Three lower bounds compared for a Coulomb-plus-cubic potential in five dimensions

(a) A particle in five dimensions has H = −∇² + V with V = 4r³ − 16/r (ħ²/2m = 1). E₀ is its lowest energy. Bound E₀ by a solvable potential, by a factorization and by Temple's inequality.
(b) As in (a), with V = 9r³ − 16/r.

Bounds are rounded outwards (lower ones down, upper ones up), and energy variances are rounded up. Gaps, percentages and ratios of misses come from the rounded numbers as printed.

(a) The ground state has no node, so work among radial states. Here ∇²ψ = ψ″ + 4ψ′/r, with weight r⁴.

The Coulomb potential V₀ = −17/r has levels eₙ = −289/(4(n + 2)²). Since
  r(V − V₀ − 12/5) = 4r⁴ − 12r/5 + 1 = r(r − 1/2)²(4r + 4) + 3(r − 17/30)² + 11/300 ≥ 0
min–max gives E₀ ≥ −289/16 + 12/5 = −1253/80.

For real W(r), integrating ‖ψ′ + Wψ‖² by parts gives H = A†A + U, with A = d/dr + W and U = V + div W − W², where div W = W′ + 4W/r (it is enough to treat ψ that vanish near r = 0). As A†A ≥ 0, E₀ ≥ inf U, and a number lies under U if the difference can be written with no negative term. With W = kr + b + a/r, U = 4r³ − k²r² − 2bkr − 2ak − b² + 5k + (−2ab + 4b − 16)/r + (3a − a²)/r², and inf U is largest near a = 0.0576, b = 3.65 and k = 0.980. For W = r + 29/8 + 11/(160r),
  div W = 5 + 29/(2r) + 33/(160r²) and W² = r² + 29r/4 + 4249/320 + 319/(640r) + 121/(25600r²)
  U = 4r³ − r² − 29r/4 − 2649/320 − 1279/(640r) + 5159/(25600r²)
  r²(U + 299/20) = 4r⁵ − r⁴ − 29r³/4 + 427r²/64 − 1279r/640 + 5159/25600 = (r − 1/4)²[(r − 2/3)²(4r + 35/6) + (1/2)(r − 1)² + 13/864] + (1/576)(r − 41/20)² ≥ 0
so E₀ ≥ −299/20 = −14.95.

Let E₁ be the next level in this sector. The Coulomb potential V₀ = −20/r has levels eₙ = −100/(n + 2)². Since
  r(V − V₀ − 7) = 4r⁴ − 7r + 4 = 4(r² − 7/12)² + (14/3)(r − 3/4)² + 1/72 ≥ 0
min–max gives E₁ ≥ −100/9 + 7 = −37/9. If E₁ ≥ ρ, then (H − E₀)(H − ρ) ≥ 0, so a state of mean energy η < ρ and variance σ² gives Temple's bounds η − σ²/(ρ − η) ≤ E₀ ≤ η.

For ψ = (1 + r)φ with φ = e^(−5r), (H + 15)ψ = (4r⁴ + 4r³ − 10r + 4)φ. Averaging over the normalized φ², ⟨rⁿ⁺¹⟩/⟨rⁿ⟩ = (n + 5)/10, so ⟨r⟩ = 1/2, ⟨r²⟩ = 3/10, ⟨r³⟩ = 21/100, ⟨r⁴⟩ = 21/125, ⟨r⁵⟩ = 189/1250, ⟨r⁶⟩ = 189/1250, ⟨r⁷⟩ = 2079/12500 and ⟨r⁸⟩ = 6237/31250. Then
  ‖ψ‖² = ⟨r² + 2r + 1⟩ = 3/10 + 1 + 1 = 23/10
  (ψ, (H + 15)ψ) = ⟨4r⁵ + 8r⁴ + 4r³ − 10r² − 6r + 4⟩ = 378/625 + 168/125 + 21/25 − 3 − 3 + 4 = 493/625
  ‖(H + 15)ψ‖² = ⟨16r⁸ + 32r⁷ + 16r⁶ − 80r⁵ − 48r⁴ + 32r³ + 100r² − 80r + 16⟩ = 49896/15625 + 16632/3125 + 1512/625 − 1512/125 − 1008/125 + 168/25 + 30 − 40 + 16 = 54606/15625
so η = −15 + (493/625)/(23/10) = −42139/2875 and σ² = (54606/15625)/(23/10) − (986/2875)² < 1.41. Thus E₀ ≥ −42139/2875 − 1.41/(−37/9 + 42139/2875) > −14.791.

So −14.791 ≤ E₀ ≤ −14.657, a gap of 0.70% of the kinetic energy (19.1). Numerically (uncertified) E₀ ≈ −14.7074. On the same scale the lower bounds −15.663, −14.950 and −14.791 miss it by 5.0%, 1.3% and 0.44%, and the upper by 0.26%. Here Temple's inequality comes 0.2426/0.0836 ≈ 2.9 times closer than the factorization.

(b) The Coulomb potential V₀ = −18/r has levels eₙ = −81/(n + 2)². Since
  r(V − V₀ − 5) = 9r⁴ − 5r + 2 = (r − 1/2)²(9r² + 9r + 23/4) + (r − 3/4)² ≥ 0
min–max gives E₀ ≥ −81/4 + 5 = −61/4.

With W = kr + b + a/r, U = 9r³ − k²r² − 2bkr − 2ak − b² + 5k + (−2ab + 4b − 16)/r + (3a − a²)/r², and inf U is largest near a = 0.0918, b = 3.41 and k = 1.80. For W = 19r/10 + 33/10 + 1/(8r),
  div W = 19/2 + 66/(5r) + 3/(8r²) and W² = 361r²/100 + 627r/50 + 2273/200 + 33/(40r) + 1/(64r²)
  U = 9r³ − 361r²/100 − 627r/50 − 373/200 − 29/(8r) + 23/(64r²)
  r²(U + 111/8) = 9r⁵ − 361r⁴/100 − 627r³/50 + 1201r²/100 − 29r/8 + 23/64 = (r − 1/4)²[(r − 2/3)²(9r + 80109/6400) + 2387r²/6400 + 51r/1600] + (1/16)(r − 67/160)² + 59/81920 ≥ 0
so E₀ ≥ −111/8 > −13.88.

The isotonic potential V₀ = 361r²/16 − 2/r² has levels eₙ = (19/4)(4n + 3). Since
  r²(V − V₀ + 1103/32) = 9r⁵ − 361r⁴/16 + 1103r²/32 − 16r + 2 = (r − 1/4)²[9r(r − 2)² + (287/16)(r − 1459/1148)² + 67157/36736] + 307/4096 ≥ 0
min–max gives E₁ ≥ 133/4 − 1103/32 = −39/32 > −2.

For ψ = (1 + 3r)φ with φ = e^(−6r), (H + 13)ψ = (27r⁴ + 9r³ − 69r + 37 − 4/r)φ. Averaging over the normalized φ², ⟨rⁿ⁺¹⟩/⟨rⁿ⟩ = (n + 5)/12, so ⟨1/r²⟩ = 12, ⟨1/r⟩ = 3, ⟨r⟩ = 5/12, ⟨r²⟩ = 5/24, ⟨r³⟩ = 35/288, ⟨r⁴⟩ = 35/432, ⟨r⁵⟩ = 35/576, ⟨r⁶⟩ = 175/3456, ⟨r⁷⟩ = 1925/41472 and ⟨r⁸⟩ = 1925/41472. Then
  ‖ψ‖² = ⟨9r² + 6r + 1⟩ = 15/8 + 5/2 + 1 = 43/8
  (ψ, (H + 13)ψ) = ⟨81r⁵ + 54r⁴ + 9r³ − 207r² + 42r + 25 − 4/r⟩ = 315/64 + 35/8 + 35/32 − 345/8 + 35/2 + 25 − 12 = −143/64
  ‖(H + 13)ψ‖² = ⟨729r⁸ + 486r⁷ + 81r⁶ − 3726r⁵ + 756r⁴ + 450r³ + 4689r² − 5106r + 1921 − 296/r + 16/r²⟩ = 17325/512 + 5775/256 + 525/128 − 7245/32 + 245/4 + 875/16 + 7815/8 − 4255/2 + 1921 − 888 + 192 = 12495/512
so η = −13 + (−143/64)/(43/8) = −4615/344 and σ² = (12495/512)/(43/8) − (143/344)² < 4.37. Thus E₀ ≥ −4615/344 − 4.37/(−2 + 4615/344) > −13.80.

So −13.80 ≤ E₀ ≤ −13.41, a gap of 1.8% of the kinetic energy (21.4). Numerically (uncertified) E₀ ≈ −13.494. On the same scale the lower bounds −15.25, −13.88 and −13.80 miss it by 8.2%, 1.8% and 1.4%, and the upper by 0.39%. Here Temple's inequality comes 0.386/0.306 ≈ 1.3 times closer than the factorization.